Eight strictly correlated electrons in an exponential dot

In the continuous plane, eight electrons have a density ρ ∝ exp(−2r). Pairs at distance d repel with w = 1/d − 1/√(d² + 4). V is the least mean repulsion of any plan, a joint distribution of the 8 positions with density ρ.

Bounds on V are rounded outwards (lower ones down, upper ones up), and percentages come from the printed numbers unless stated otherwise.

A first bound uses only ∫r²ρ = 8·1.5 = 12. As Σ_{i<j} d² = 8Σ|r_i|² − |Σr_i|², the mean d² of the 28 pairs is at most (2/7)·12 ≈ 3.43, and since w is falling and convex in d², V is at least 28 times w at that d²: V ≥ 4.8.

Upper bounds. The mean number N(r) within r is 1, 2, … at r = 0.305, 0.481, 0.653, 0.839, 1.06, 1.35, 1.80. Cut ρ into 1600 thin annuli of equal weight, deal them into 200 equally likely configurations, optimize each one's angles and rotate it at random. Placing electrons at N(r) = t, 1 + t, 2 + t, … for 0 < t < 1 gives V ≤ 11.471, the zigzag t, 2 − t, 2 + t, 4 − t, 4 + t, … gives 11.320, and annealing the deal gives 11.291 (6 s).

Lower bounds. Suppose w ≥ g = u(r) + u(r′) + Σ_{l≤L} K_l(r, r′) cos lθ at all radii and mutual angles θ, where each kernel K_l is positive semidefinite. Summed over all pairs and self-pairs, its term is a sum of squared multipole moments, which average at least those of ρ (zero for l > 0). So V ≥ 7∫ρu + ½∬ρρK₀ − ½Σ∫ρK_l(r, r). A semidefinite program finds g in 18 radial splines, and interval arithmetic checks it everywhere, lowering it slightly where needed. Gaps to the best plan are relative to its repulsion:
L | unknowns | V ≥ | gap | time | g at r = r′ = 0.84
0 | 171 | 7.527 | 33% | 5 s | 0.212
1 | 342 | 10.377 | 8.1% | 7 s | 0.399 + 0.251 cos θ
2 | 513 | 11.110 | 1.6% | 10 s | 0.517 + 0.413 cos θ + 0.109 cos 2θ
3 | 684 | 11.251 | 0.35% | 10 s | 0.578 + 0.505 cos θ + 0.171 cos 2θ + 0.040 cos 3θ
4 | 855 | 11.252 | 0.35% | 14 s | 0.579 + 0.507 cos θ + 0.172 cos 2θ + 0.040 cos 3θ
Terms of g under 0.0005 in size are left out.

So 11.252 ≤ V ≤ 11.291. What follows is uncertified. In the best plan, multipole fluctuations account for 6% of the unrounded gap (l = 0), 20% (l = 1) and 5% (l = 2). The rest is any other l, w − g on the plan's pairs, and discretization.

The bound's derivative approximates the Kantorovich potential v = δV/δρ; a trap −v would balance the repulsion. The last three columns are averages over the best plan, for an electron at r and for the count within r:
r | N(r) | ρ | v − v(2.8) | outward force | distance to nearest neighbour | count's variance
0.12 | 0.20 | 4.0 | 5.94 | 2.0 | 0.57 | 0.16
0.22 | 0.58 | 3.3 | 5.66 | 3.2 | 0.57 | 0.24
0.37 | 1.36 | 2.4 | 5.07 | 4.3 | 0.59 | 0.23
0.5 | 2.11 | 1.9 | 4.47 | 4.7 | 0.59 | 0.39
0.63 | 2.87 | 1.4 | 3.88 | 4.5 | 0.66 | 0.15
0.77 | 3.64 | 1.1 | 3.27 | 4.1 | 0.71 | 0.37
0.92 | 4.39 | 0.81 | 2.70 | 3.6 | 0.78 | 0.48
1.1 | 5.16 | 0.56 | 2.12 | 2.9 | 0.91 | 0.32
1.3 | 5.86 | 0.38 | 1.61 | 2.3 | 1.0 | 0.27
1.6 | 6.63 | 0.21 | 1.03 | 1.6 | 1.3 | 0.37
2.1 | 7.38 | 0.076 | 0.428 | 0.88 | 1.6 | 0.32
2.8 | 7.80 | 0.019 | 0 | 0.41 | 2.2 | 0.16

How closely the rounded series for g follow w at r = r′ = 0.84 (rounded and not yet lowered, they can slightly exceed it):
θ | w | L = 1 | L = 2 | L = 4
15° | 4.063 | 0.641 | 1.010 | 1.246
30° | 1.811 | 0.616 | 0.929 | 1.104
45° | 1.079 | 0.576 | 0.809 | 0.909
60° | 0.729 | 0.525 | 0.669 | 0.707
75° | 0.533 | 0.464 | 0.529 | 0.533
90° | 0.412 | 0.399 | 0.408 | 0.407
105° | 0.334 | 0.334 | 0.316 | 0.327
120° | 0.283 | 0.274 | 0.256 | 0.280
150° | 0.228 | 0.182 | 0.214 | 0.226
180° | 0.212 | 0.148 | 0.213 | 0.204

Each program's dual is a relaxed pair distribution. In any plan 8 + 2⟨Σ_{i<j} cos lθ⟩ is a mean square, but these distributions need to keep it nonnegative only for l ≤ L:
l | L = 1 | L = 2 | L = 4 | plan
1 | 0.5 | 0.2 | 0.3 | 0.2
2 | −41 | 1.5 | 0.9 | 0.6
3 | 25 | −27 | 4 | 2.7
4 | 46 | 33 | 4 | 3
5 | −16 | 2.1 | 26 | 20
6 | −14 | 21 | 2.8 | 4

Some of the plan's configurations, as radii and angles from the outermost, with their repulsion before rounding:
2.3 at 0°, 2.2 at 102°, 0.89 at 264°, 0.87 at 195°, 0.63 at 333°, 0.62 at 49°, 0.61 at 126°, 0.085 at 234°: repulsion 11.3
2.5 at 0°, 1.5 at 166°, 1.2 at 84°, 0.93 at 302°, 0.72 at 224°, 0.59 at 25°, 0.42 at 131°, 0.15 at 291°: repulsion 11.2
2.9 at 0°, 1.5 at 84°, 1.1 at 232°, 0.90 at 303°, 0.79 at 165°, 0.60 at 12°, 0.38 at 95°, 0.20 at 252°: repulsion 11.3
2.7 at 0°, 1.3 at 149°, 1.1 at 291°, 1.1 at 73°, 0.75 at 212°, 0.59 at 9°, 0.32 at 121°, 0.25 at 280°: repulsion 11.3
3.2 at 0°, 1.2 at 74°, 1.2 at 215°, 1.0 at 290°, 0.71 at 151°, 0.64 at 356°, 0.29 at 76°, 0.27 at 247°: repulsion 11.2